The mixture A₅B₂ in a two-dimensional trap, with Gaussian forces

Five bosons A of mass 1 and two bosons B of mass 3 move in ℝ², each with p²/2m + ½mx² (ħ = ω = 1). A pair at distance r has V = −0.2 exp(−r²) for AA, V = −0.8 exp(−r²) for AB and V = −0.4 exp(−r²) for BB. E is the ground-state energy.

Bounds, including those on the pairs' levels, are rounded outwards (lower ones down, upper ones up); a tiny safety margin can shift even round values. The gap and percentages come from the printed numbers.

The total mass is 5 + 6 = 11. Post's identity makes H − 1 a sum of pair terms ½wp² + ½kr² + V, with k = mm′/11 and w = (m + m′)²/(11mm′). Bazley's projection certifies their levels.
pair | number | k | w | √(wk) | first order | level ≥
AA | 10 | 1/11 | 4/11 | 0.1818 | 0.1818 − 0.0667 | 0.1080
AB | 10 | 3/11 | 16/33 | 0.3636 | 0.3636 − 0.3429 | −0.0366
BB | 1 | 9/11 | 4/11 | 0.5455 | 0.5455 − 0.2400 | 0.2968
So E ≥ 1 + 10 × 0.1080 − 10 × 0.0366 + 0.2968 = 2.0108.

The internal kinetic energy of A₅ and B₂ can be reshared, since any normalized mix of pᵢ − P/N, pⱼ − P′/N′ and two species' relative momentum is conjugate to r, with P and P′ their total momenta. A share s from N bosons of total mass M gives like pairs w = 4s/M, and n unlike pairs √w = Σ√(s(N − 1)²/Mn) + √((M + M′)²/11MM′n). A gives 0.36 (was 5/11) to AA and 0.64 (was 6/11) to AB; B gives 0.6 (was 5/11) to AB and 0.4 (was 6/11) to BB (0.35 s to optimize).
pair | w, rounded down | √(wk) | first order | level ≥
AA | 0.36 × 4/5 ≥ 0.28800 | 0.1618 | 0.1618 − 0.0719 | 0.0816
AB | [√(0.64 × 8/25) + √(0.6 × 1/60) + √(11/300)]² ≥ 0.55358 | 0.3886 | 0.3886 − 0.3299 | 0.0043
BB | 0.4 × 2/3 ≥ 0.26666 | 0.4671 | 0.4671 − 0.2546 | 0.2034
Now E ≥ 1 + 10 × 0.0816 + 10 × 0.0043 + 0.2034 = 2.0624.

From above take exp(−½Σar²), with a = 0.12 for AA, 0.45 for AB and 1 for BB. A pair has ⟨r²⟩ = R and ⟨exp(−r²)⟩ = (1 + R)^(−1), where R is its resistance in a network of conductances a. Modes within A have stiffness 5 × 0.12 + 2 × 0.45 = 1.5 and within B have stiffness 5 × 0.45 + 2 × 1 = 4.25. Energies are rounded up.
pair | R | (1/2)a(1/m + 1/m′) | (1/2)kR | ⟨V⟩ | all such pairs
AA | 2/1.5 ≈ 1.3333 | 0.12000 | 0.06061 | −0.08571 | 0.94900
AB | (4/5)/1.5 + (1/2)/4.25 + 1/4.500 ≈ 0.8732 | 0.30000 | 0.11908 | −0.42707 | −0.07990
BB | 2/4.25 ≈ 0.4706 | 0.33334 | 0.19252 | −0.27199 | 0.25387
With the centre of mass, E ≤ 2.1230.

So 2.0624 ≤ E ≤ 2.1230. The gap 0.0606 is 1.1% of the trial state's Σ|⟨V⟩| = 5.40, and resharing closed 46% of Post's. Gaussians of the unrounded widths overshoot the reshared levels by totals of 0.0130 for AA, 0.0469 for AB and 0.0005 for BB, leaving 0.0002 for the trial state's extra kinetic energy and rounding.

Changing only AB gives:
V for AB | A's share to AB | Post | reshared | upper
0.8 exp(−r²) | 0.26 | 8.784 | 8.991 | 9.277
−0.4 exp(−r²) | 0.55 | 4.145 | 4.147 | 4.180
−1.6 exp(−r²) | 0.75 | −2.856 | −2.534 | −2.433